Be³⁺ beside a point charge of −3 at a separation of 0.3: a lower bound from the local energy, built term by term

An electron moves around two fixed point charges on the z axis: A, of charge 4, at z = −0.15, and B, of charge −3, at z = 0.15. Its distances are a from A and b from B. E is the ground-state energy. In atomic units, without the constant Coulomb energy between A and B,
  H = −∇²/2 + V, with V = 3/b − 4/a.
A large variational calculation gives E ≈ −1.45653 (computed), and the continuum starts at 0. The task is to prove a lower bound without a basis set.

Use the prolate spheroidal coordinates λ = 10(a + b)/3 and μ = 10(a − b)/3, and let p = λ² − μ², so that λ ≥ 1, −1 ≤ μ ≤ 1 and V = 140μ/(3p) − 20λ/(3p). The lowest state is unique and has no nodes, so it is a function of λ and μ. With Δ = ∇²,
  |∇λ|² = 400(λ² − 1)/(9p), |∇μ|² = 400(1 − μ²)/(9p), ∇λ·∇μ = 0, Δλ = 800λ/(9p), Δμ = −800μ/(9p).

The local energy of φ = exp(−S) is
  W = Hφ/φ = V + ΔS/2 − |∇S|²/2.
For any state ψ of this form, integration by parts gives ⟨ψ|H − W|ψ⟩ = ∫|∇ψ − ψ∇φ/φ|²/2 ≥ 0, so E ≥ inf W (Barta's inequality). Here S must be finite inside the region. It may have cusps, but no kink across a surface, which would add a delta function to W. W is concave in the coefficients of S, so optimizing them is a convex problem with one constraint for each configuration, and only a few constraints are active. Adding a multiple of f to S changes W at the rate Δf/2 − ∇S·∇f. It can raise the best bound by at most its coefficient times the sum of these rates, weighted by the active constraints' Lagrange multipliers. Limits are for ε → 0⁺. Where W diverges, the constraint is that its leading coefficient is not negative, and the rates are those of that coefficient. The rates use the printed coefficients. Multipliers and optimized values are only computed. The multipliers add up to 1, apart from those where W diverges, and negligible ones are left out. “Proved” means that W ≥ the bound, with its denominators cleared, was verified rigorously for all configurations by Bernstein subdivision. Proved bounds are rounded down, and the gaps and their percentages come from the bounds and E as printed.

Start with S = αλ + βμ, for which
  W = −200α²(λ² − 1)/(9p) − 200β²(1 − μ²)/(9p) + 20(20α − 3)λ/(9p) + 20(21 − 20β)μ/(9p).
With β = 0.8 and α = 0.45, E ≥ −4.5 is proved, which leaves a gap of 3.0 to the computed E.
At the optimum, the active constraints are:
  (1) λ = 1/ε + 1, μ = 1 (far away, on the axis, on the side of B): W → −200α²/9, multiplier 0.77
  (2) λ = 1, μ = −0.56 (between A and B, 0.066 from A): multiplier 0.23
Constraint (2) lies on λ = 1, where
  W = −200β²/9 + 20(20α − 3)/(9(1 − μ²)) + 20(21 − 20β)μ/(9(1 − μ²)).

Each new term comes from a scan of simple ones, with constants sized from the variational wave function. Every candidate in turn is added, with all the coefficients roughly optimized, and one is picked by how much of the gap it closes, with a penalty for a long Δf. The other candidates shown are sampled afterwards, favouring those that gain, but leaving out any that beat it or nearly tie. Pairs of the candidates shown are tried too, though some may be skipped. A pair is kept only if it looks clearly better than those tried that include the term picked and have no tiny coefficient. The search also tries dropping a term that it added earlier, or changing any constant in it. These tries are reported only when they are adopted.

Round 1. About 45 candidates are tried for a term γf, including these:
  f = ln(3 − μ), Δf = (800μ/(3 − μ) − 400(1 − μ²)/(3 − μ)²)/(9p).
  f = λ/(5 + λ), Δf = (800λ/(5 + λ) + 800(1 − 2λ²)/(5 + λ)² + 800(λ³ − λ)/(5 + λ)³)/(9p).
  f = μ⁵, Δf = 4000(2μ³ − 3μ⁵)/(9p).
  f = 1/(3 + μ), Δf = (800μ/(3 + μ)² + 800(1 − μ²)/(3 + μ)³)/(9p).
  f = ln(6 − μ), Δf = (800μ/(6 − μ) − 400(1 − μ²)/(6 − μ)²)/(9p).
  f = μ⁴, Δf = 1600(3μ² − 5μ⁴)/(9p).
  f = 1/λ, Δf = −800/(9λ³p).
With all the coefficients optimized again:
  f | rates at (1), (2) | weighted sum | best γ | bound
  ln(3 − μ) | 0, −2.0 | −0.46 | −1.7 | −3.70
  λ/(5 + λ) | 0, 9.0 | 2.1 | 1.4 | −1.86
  μ⁵ | 0, −78 | −18 | −0.0082 | −4.23
  1/(3 + μ) | 0, 2.9 | 0.67 | 0.62 | −4.02
  ln(6 − μ) | 0, −0.62 | −0.14 | −5.3 | −3.77
  μ⁴ | 0, 83 | 19 | 0.011 | −4.17
  1/λ | 0, −65 | −15 | −0.28 | −2.72
Keep λ/(5 + λ), so that S = αλ + βμ + γλ/(5 + λ).
With γ = 1.4, β = 0.77 and α = 0.29, E ≥ −1.88 is proved, which leaves a gap of 0.42.
At the optimum, the active constraints are:
  (1) λ = 3.8, μ = −0.55 (0.49 from A): multiplier 0.94
  (2) λ = 1, μ = −0.54 (between A and B, 0.069 from A): multiplier 0.06

Round 2. About 45 candidates are tried for a term δf, including these:
  f = μ⁴.
  f = ln(3 − μ).
  f = μ/λ, Δf = −800(μ/λ³ + μ/λ)/(9p).
  f = ln(λ), Δf = 400(1/λ² + 1)/(9p).
  f = λ/(2 + λ), Δf = (800λ/(2 + λ) + 800(1 − 2λ²)/(2 + λ)² + 800(λ³ − λ)/(2 + λ)³)/(9p).
  f = 1/λ², Δf = 800(1/λ² − 3/λ⁴)/(9p).
  f = μ⁵.
With all the coefficients optimized again:
  f | rates at (1), (2) | weighted sum | best δ | bound
  μ⁴ | 4.0, 78 | 8.4 | 0.014 | −1.77
  ln(3 − μ) | −0.098, −1.7 | −0.19 | −1.9 | −1.54
  μ/λ | −0.57, 34 | 1.5 | 0.045 | −1.82
  ln(λ) | −2.5, 63 | 1.4 | 0.042 | −1.81
  λ/(2 + λ) | −0.68, 14 | 0.20 | 0.18 | −1.83
  1/λ² | 0.76, −130 | −7.1 | −0.011 | −1.81
  μ⁵ | −3.6, −70 | −7.6 | −0.0097 | −1.80
Keep ln(3 − μ), so that S = αλ + βμ + γλ/(5 + λ) + δ ln(3 − μ).
With δ = −1.9, γ = 1.24, β = 0.2894 and α = 0.2634, E ≥ −1.542 is proved, which leaves a gap of 0.085.
At the optimum, the active constraints are:
  (1) λ = 4.1, μ = −0.14 (0.59 from A): multiplier 0.977
  (2) λ = 1, μ = −0.16 (between A and B, 0.13 from A): multiplier 0.02
  (3) λ = 1/ε + 1, μ = 0 (far away, in the midplane): W → −200α²/9, multiplier 0.003
  (4) λ = 1, μ = ε − 1 (at A): εW → 200α/9 + 200β/9 + 250γ/81 − 50δ/9 − 80/3, multiplier 0.11
Constraint (3) lies on λ = 1/ε + 1, where
  W → −200α²/9.

Round 3. About 40 candidates are tried for a term ηf, including these:
  f = 1/(3 + μ).
  f = λ/(2 + λ).
  f = λμ, Δf = 0.
  f = ln(100 + λ²), Δf = (800(3λ² − 1)/(100 + λ²) + 1600(λ² − λ⁴)/(100 + λ²)²)/(9p).
  f = μ⁴.
  f = 1/λ².
One more from the sample is left out, because its weighted sum of rates is unreliable.
With all the coefficients optimized again:
  f | rates at (1), (2), (3), (4) | weighted sum | best η | bound
  1/(3 + μ) | 0.35, 5.9, 0, −5.6 | −0.16 | −0.062 | −1.535
  λ/(2 + λ) | −0.55, 10, 0, 4.9 | 0.20 | 0.16 | −1.522
  λμ | −7.5, −40, 0, 0 | −8.1 | no gain (meaning under about 1% of what is left to gain)
  ln(100 + λ²) | 0.023, 0.90, 0, 0.44 | 0.089 | 0.83 | −1.491
  μ⁴ | 0.33, 7.4, 0, −89 | −9.3 | −0.00081 | −1.537
  1/λ² | 0.54, −91, 0, −44 | −6.1 | −0.011 | −1.504
Keep ln(100 + λ²), so that S = αλ + βμ + γλ/(5 + λ) + δ ln(3 − μ) + η ln(100 + λ²).
With η = 0.8, δ = −1.9, γ = 1.816, β = 0.2888 and α = 0.1682, E ≥ −1.492 is proved, which leaves a gap of 0.035.
At the optimum, the active constraints are:
  (1) λ = 7.9, μ = −0.15 (1.2 from A): multiplier 0.4
  (2) λ = 2.9, μ = −0.15 (0.41 from A): multiplier 0.36
  (3) λ = 2.9, μ = −1 (on the axis, 0.29 from A): multiplier 0.22
  (4) λ = 1, μ = −0.14 (between A and B, 0.13 from A): multiplier 0.02
  (5) λ = 1, μ = ε − 1 (at A): εW → 200α/9 + 200β/9 + 250γ/81 − 50δ/9 + 400η/909 − 80/3, multiplier 0.047

Round 4. About 35 candidates are tried for a term ζf, including these:
  f = λ², Δf = 800(3λ² − 1)/(9p). It makes ε²W → −800ζ²/9 at λ = 1/ε + 1, μ = 0, so ζ = 0.
  f = ln(λ).
  f = ln(1.5 − μ), Δf = (800μ/(1.5 − μ) − 400(1 − μ²)/(1.5 − μ)²)/(9p).
  f = λ/(2 + λ).
  f = 1/(3 + μ).
  f = 1/λ.
  f = μ/(2 + λ), Δf = (−800μ/(2 + λ) − 800λμ/(2 + λ)² + 800μ(λ² − 1)/(2 + λ)³)/(9p).
The rates are left out, because not all their weighted sums are reliable.
With all the coefficients optimized again:
  f | best ζ | bound
  ln(λ) | 0.047 | −1.472
  ln(1.5 − μ) | −0.10 | −1.481
  λ/(2 + λ) | 0.24 | −1.480
  1/(3 + μ) | −0.062 | −1.485
  1/λ | −0.021 | −1.474
  μ/(2 + λ) | no gain
Keep ln(λ), so that S = αλ + βμ + γλ/(5 + λ) + δ ln(3 − μ) + η ln(100 + λ²) + ζ ln(λ).
With ζ = 0.05, η = 0.15, δ = −1.9, γ = 0.97, β = 0.28856 and α = 0.25174, E ≥ −1.4725 is proved, which leaves a gap of 0.016.
At the optimum, the active constraints are:
  (1) λ = 3.5, μ = −1 (on the axis, 0.38 from A): multiplier 0.415
  (2) λ = 8.3, μ = −1 (on the axis, 1.1 from A): multiplier 0.33
  (3) λ = 1.4, μ = −0.15 (0.19 from A): multiplier 0.12
  (4) λ = 3.5, μ = −0.14 (0.50 from A): multiplier 0.12
  (5) λ = 1.4, μ = −1 (on the axis, 0.060 from A): multiplier 0.01
  (6) λ = 8, μ = −0.1 (1.2 from A): multiplier 0.005

Round 5. About 35 candidates are tried for a term κf, including these:
  f = ln(3 + μ), Δf = (400(μ² − 1)/(3 + μ)² − 800μ/(3 + μ))/(9p).
  f = 1/λ.
  f = μ⁶, Δf = 800(5μ⁴ − 7μ⁶)/(3p).
  f = μ⁵.
  f = μ/λ.
  f = ln(1.5 − μ).
With all the coefficients optimized again:
  f | rates at (1), (2), (3), (4), (5), (6) | weighted sum | best κ | bound
  ln(3 + μ) | 2.0, 0.33, −7.2, −1.2, 23, −0.23 | 0.16 | 0.067 | −1.4659
  1/λ | 1.15, 0.192, −3.75, 1.06, −7.58, 0.205 | 0.14 | 0.017 | −1.4709
  μ⁶ | −24, −3.9, 0.18, 0.021, −280, 0.0011 | −14 | −0.00035 | −1.4695
  μ⁵ | 20, 3.3, −0.80, −0.10, 230, −0.0072 | 12 | 0.00048 | −1.4690
  μ/λ | −0.022, −0.11, −11, −0.91, 41, −0.089 | −1.1 | no gain
  ln(1.5 − μ) | −1.58, −0.262, 5.91, 0.969, −18.5, 0.210 | −0.10 | −0.10 | −1.4624
Keep ln(1.5 − μ), so that S = αλ + βμ + γλ/(5 + λ) + δ ln(3 − μ) + η ln(100 + λ²) + ζ ln(λ) + κ ln(1.5 − μ).
With κ = −0.101, ζ = 0.047, η = 0.18, δ = −1.63, γ = 1.007, β = 0.31725 and α = 0.24684, E ≥ −1.4626 is proved, which leaves a gap of 0.0061.

In all, S = 0.24684λ + 0.31725μ + 1.007λ/(5 + λ) − 1.63 ln(3 − μ) + 0.18 ln(100 + λ²) + 0.047 ln(λ) − 0.101 ln(1.5 − μ)
gives E ≥ −1.4626. The gap is 0.20% of the first one, and 0.42% of the binding energy. Optimized, all the terms give −1.4624, and leaving out one that was added earlier would give:
  without λ/(5 + λ): −1.656
  without ln(3 − μ): −1.592
  without ln(100 + λ²): −1.493
  without ln(λ): −1.481